Ground-state bootstrap of a soft mode with two components

On the whole of ℝ², with ħ = 1, H = ½(p_x² + p_y²) + V and
  V = −2(x² + y²) + 0.25(x² + y²)² + x.
Bound the ground energy E₀ on both sides.

Bounds, including derived ones, are rounded outwards (lower ones down, upper ones up). Widths and growth factors come from the printed numbers, and keep two significant digits.

Expanded, V = 0.25x⁴ + 0.5x²y² + 0.25y⁴ − 2x² − 2y² + x. The ground state is invariant under y → −y. The partial derivatives of V are
  V_x = x³ + xy² − 4x + 1
  V_y = x²y + y³ − 4y
Stationarity, ⟨[H, O]⟩ = 0, gives
  O = xp_x: ⟨p_x²⟩ = ⟨x⁴⟩ + ⟨x²y²⟩ − 4⟨x²⟩ + ⟨x⟩
  O = yp_y: ⟨p_y²⟩ = ⟨x²y²⟩ + ⟨y⁴⟩ − 4⟨y²⟩
  O = p_x: ⟨x³⟩ + ⟨xy²⟩ − 4⟨x⟩ + 1 = 0
So E₀ = ⟨ε⟩, with ε = 0.75x⁴ + 1.5x²y² + 0.75y⁴ − 4x² − 4y² + 1.5x.

Every state has ⟨O†O⟩ ≥ 0, and the ground state also has ⟨O†[H, O]⟩ ≥ 0, as O cannot lower its energy. For O = ∂_x + W, with a polynomial W, these are ⟨P⟩ ≥ 0 and ⟨N⟩ ≥ 0, where
  P = xV_x + W² − W_x, N = ½V_xx − 2WV_x + 0.5|∇W|², and likewise in the other variables.

From below:
  O = ∂_x + 3 + 0.1x − 0.7x² − 0.7y²: P₁ = 1.49x⁴ + 1.98x²y² + 0.49y⁴ − 0.14x³ − 0.14xy² − 8.19x² − 4.2y² + 3x + 8.9
  O = ∂_y + 0.4y: P₂ = x²y² + y⁴ − 3.84y² − 0.4
  ε − 0.5P₁ − 0.5P₂ − 0.04V_x = 0.005x⁴ + 0.01x²y² + 0.005y⁴ + 0.03x³ + 0.03xy² + 0.095x² + 0.02y² + 0.16x − 4.29
This equals −4.4 + vᵀGv, where the positive pivots of G's Gaussian elimination show that it is a sum of squares:
  v = (x² + y², x, 1), G = [0.005, 0.015, 0.01; 0.015, 0.075, 0.08; 0.01, 0.08, 0.11], pivots ≈ 0.0050, 0.030, 0.0067
Hence E₀ ≥ −4.4.

From above:
  O = ∂_x + 1.5x + 0.6y²: N₃ = −1.2x³y² − 1.2xy⁴ − 3x⁴ − 3x²y² + 4.8xy² + 13.5x² + 0.02y² − 3x − 0.875
  O = ∂_y + 0.7y − 0.3xy: N₄ = 0.6x³y² + 0.6xy⁴ − 1.4x²y² − 1.4y⁴ − 2.4xy² + 0.545x² + 7.145y² − 0.21x − 1.755
  −ε − 0.273N₃ − 0.546N₄ − 0.147V_x = 0.069x⁴ + 0.0834x²y² + 0.0144y⁴ − 0.147x³ − 0.147xy² + 0.01693x² + 0.09337y² + 0.02166x + 1.050105
This equals 0.9 + Σ vᵀGv:
  v = (y², x², x, 1), G = [0.0144, 0.0017, −0.0035, −0.003315; 0.0017, 0.069, −0.0735, −0.05; −0.0035, −0.0735, 0.11693, 0.01083; −0.003315, −0.05, 0.01083, 0.150105], pivots ≈ 0.014, 0.069, 0.038, 0.066
  v = (xy, y), G = [0.08, −0.07; −0.07, 0.1], pivots ≈ 0.080, 0.039
Hence E₀ ≤ −0.9.

Give weight 1 to x and y and weight 2 to each momentum. Both conditions, for all O up to a total weight, and stationarity, for products of two such O, form a semidefinite program in the moments. Its least and greatest ⟨H⟩ bound E₀, and its duals are checked exactly. The width between the bounds is relative to the zero-point energy, E₀ − min V ≈ 1.81.

constraints | free moments | lower | upper | width | seconds
⟨V⟩ with position moments only | 8 | −6.0591 | none | — | 0.02
weight 2, without ⟨O†[H, O]⟩ ≥ 0 | 7 | −4.38 | none | — | 0.02
weight 2 (8 operators) | 9 | −4.38 | −1.28 | 1.7 | 0.05
weight 3 (16 operators) | 19 | −4.2507 | −3.61 | 0.35 | 0.08
weight 4 (30 operators) | 29 | −4.247728 | −4.2419 | 0.0032 | 0.2
weight 5 (50 operators) | 47 | −4.24769619 | −4.2476946 | 8.8×10⁻⁷ | 0.8
weight 6 (80 operators) | 64 | −4.24769607 | −4.24769606 | 5.5×10⁻⁹ | 4

Trial states give E₀ ≤ −4.177 (Hartree product) and E₀ ≤ −4.24769606 (44 oscillator states a variable). The bootstrap's upper bound passes the first at weight 4.

With constraints left out at weight 4, each bound's distance from the opposite end of the best interval, [−4.24769607, −4.24769606], grows by the factor in brackets:

restriction | lower | upper
momenta appear in no product | −4.2555 (×240) | −2.12 (×370)
no product of two momenta | −4.24782 (×3.9) | −4.223 (×4.3)
⟨O†O⟩ only to weight 3 | −4.24817 (×15) | −4.207 (×7.0)
no O of weight 4 acts on x | −4.2495 (×56) | −3.85 (×69)
no O of weight 4 acts on y | −4.2498 (×66) | −3.83 (×72)

The same constraints bound other means. The further columns are uncertified.

mean of | certified at weight 4 | a loose optimum at weight 2, without ⟨O†[H, O]⟩ ≥ 0 | Hartree product state
x | [−1.8179, −1.8117] | −1.67 | −1.86
x² | [3.5261, 3.5315] | 3.01 | 3.65
y² | [0.6557, 0.6568] | 1.17 | 0.51
x²y² | [1.9245, 1.9275] | 3.37 | 1.87
x⁴ | [15.256, 15.286] | 11.54 | 15.93
p_x² | [1.2635, 1.2696] | 1.20 | 1.33

The covariance of x² and y² is in [−0.395, −0.384], so they are anticorrelated. O = y + 0.28xy + 0.03x²y − 0.02y³ has zero mean, ⟨O[H, O]⟩ ≤ 0.1719 and ⟨O²⟩ ≥ 0.2381, so E₁ − E₀ ≤ 0.722 (diagonalization gives 0.711). The harmonic approximation min V + ½Σω, with min V ≈ −6.0590 and ω ≈ 0.688, 3.069, gives −4.1805, which is provably too high.